Hydrogen at the focus of a hard spheroid

Let r₁ and r₂ be the distances from z = −0.25 and z = 0.25 on the axis. An electron is kept to r₁ + r₂ < 2.5, with ψ = 0 on the boundary and H = −½∇² − 1/r₂, in atomic units. Enclose E, the lowest level with L_z = 2, in the 3D continuum.

Bounds are rounded outwards (lower ones down, upper ones up), as are the least and greatest ratios before they are added. Gaps come from the printed numbers.

Removing the wall gives E ≥ −1/18. The ball of radius 1 about the nucleus fits inside, so a local-energy bound in it gives E ≤ 14.97. The ball of radius 1.5 contains the cavity, so a local-energy bound in it gives E ≥ 6.28481.

With ξ, η = (r₁ ± r₂)/0.5 and ψ = (x + iy)² f(ξ)g(η), 2r₁r₂(H − ε)ψ/ψ = α(ξ) + β(η), where
  αf = (1 − ξ²)f″ − 6ξf′ − (0.125εξ² + ½ξ)f,
  βg = (η² − 1)g″ + 6ηg′ + (0.125εη² − ½η)g.
For positive f and g that vanish at the wall, min α + min β ≥ 0 proves E ≥ ε, and max α + max β ≤ 0 proves E ≤ ε, since (H − ε)ψ/ψ then has one sign (Barta). Put ξ = 1 + 4t in f and η = 1 − 2t in g, with derivatives in t from now on. When a quotient's numerator and denominator are expanded in t^j(1 − t)^(n − j), it is a weighted mean of the ratios of their coefficients.

At ε = 9.5:
  αf = −(½t + t²)f″ − (1.5 + 6t)f′ − (1.6875 + 11.5t + 19t²)f, and a finite α needs f″(1) = −5f′(1),
  f = (1 − t)(33 − 6t − 27t² + 15t⁴ − 5t⁵) = 33 − 39t − 21t² + 27t³ + 15t⁴ − 20t⁵ + 5t⁶,
  α = (2.8125 + 7.125t − 44.4375t² + 64.5t³ − 62.3125t⁴ + 165.9375t⁵ − 227.5t⁶ + 95t⁷)/(33 − 6t − 27t² + 15t⁴ − 5t⁵),
  with ratios 2.8125/33 ≈ 0.085, 26.8125/225 ≈ 0.119, 57.375/630 ≈ 0.091, 47.625/930 ≈ 0.051, −7.75/780 ≈ −0.010, 87.5625/373 ≈ 0.235, 15.6875/95 ≈ 0.165, 1.125/10 ≈ 0.113.
  βg = −(t − t²)g″ − (3 − 6t)g′ + (0.6875 − 3.75t + 4.75t²)g,
  g = 9 + 2t − 3t²,
  β = (0.1875 + 3.625t − 8.8125t² + 20.75t³ − 14.25t⁴)/(9 + 2t − 3t²),
  with ratios 0.1875/9 ≈ 0.021, 4.375/38 ≈ 0.115, 3.1875/57 ≈ 0.056, 14.75/36 ≈ 0.410, 1.5/8 ≈ 0.188.
Since −0.01 + 0.02 > 0, E ≥ 9.5.

At ε = 10:
  αf = −(½t + t²)f″ − (1.5 + 6t)f′ − (1.75 + 12t + 20t²)f,
  f = (1 − t)(12 + t − 14t² + t³ + 6t⁴ − 2t⁵) = 12 − 11t − 15t² + 15t³ + 5t⁴ − 8t⁵ + 2t⁶,
  α = (−4.5 − 3.25t + 12.5t² − 33.75t³ + 37.5t⁴ + 43.5t⁵ − 96t⁶ + 40t⁷)/(12 + t − 14t² + t³ + 6t⁴ − 2t⁵),
  with ratios −4.5/12 ≈ −0.375, −34.75/85 ≈ −0.409, −101.5/244 ≈ −0.416, −177.5/366 ≈ −0.485, −195/310 ≈ −0.629, −64.75/149 ≈ −0.435, −20/38 ≈ −0.526, −4/4 ≈ −1.000.
  βg = −(t − t²)g″ − (3 − 6t)g′ + (0.75 − 4t + 5t²)g,
  g = 6 + t − 2t²,
  β = (1.5 − 1.25t − 3.5t² + 13t³ − 10t⁴)/(6 + t − 2t²),
  with ratios 1.5/6 ≈ 0.250, 4.75/25 ≈ 0.190, 1.75/37 ≈ 0.047, 8.25/23 ≈ 0.359, −0.25/5 ≈ −0.050.
Since −0.37 + 0.36 < 0, E ≤ 10.

Polynomials fitted to flatten α and β do better, and are checked exactly. Numerical solutions guide the fits and each ε. The ranges are taken at ε ≈ E, and gaps are relative to the rise 9.77 above the free level. Degree 3 gave no enclosure.
degree | range of α | range of β | lower | upper | relative gap | seconds
2 | 12 | 0.092 | 9 | 22 | 1.3 | 0.1
4 | 0.51 | 0.0012 | 9.49 | 10.00 | 0.052 | 0.2
6 | 0.013 | 7.9e-6 | 9.713 | 9.726 | 0.0013 | 0.1
8 | 2.3e-4 | 3.0e-8 | 9.71932 | 9.71954 | 2.3e-5 | 0.2
11 | 4.0e-7 | 5.2e-12 | 9.71942974 | 9.71943011 | 3.8e-8 | 0.2
15 | 1.1e-11 | 3.0e-16 | 9.719429925753 | 9.719429925766 | 1.3e-12 | 0.2
α and β approach the separation constants −0.1652 and 0.1652 (uncertified).

Varying the wall's ξ:
wall's ξ | lower | upper
3.8 | 17.906591 | 17.906592
5 | 9.719429 | 9.719430
6.6 | 5.235992 | 5.235993
8.2 | 3.203726 | 3.203727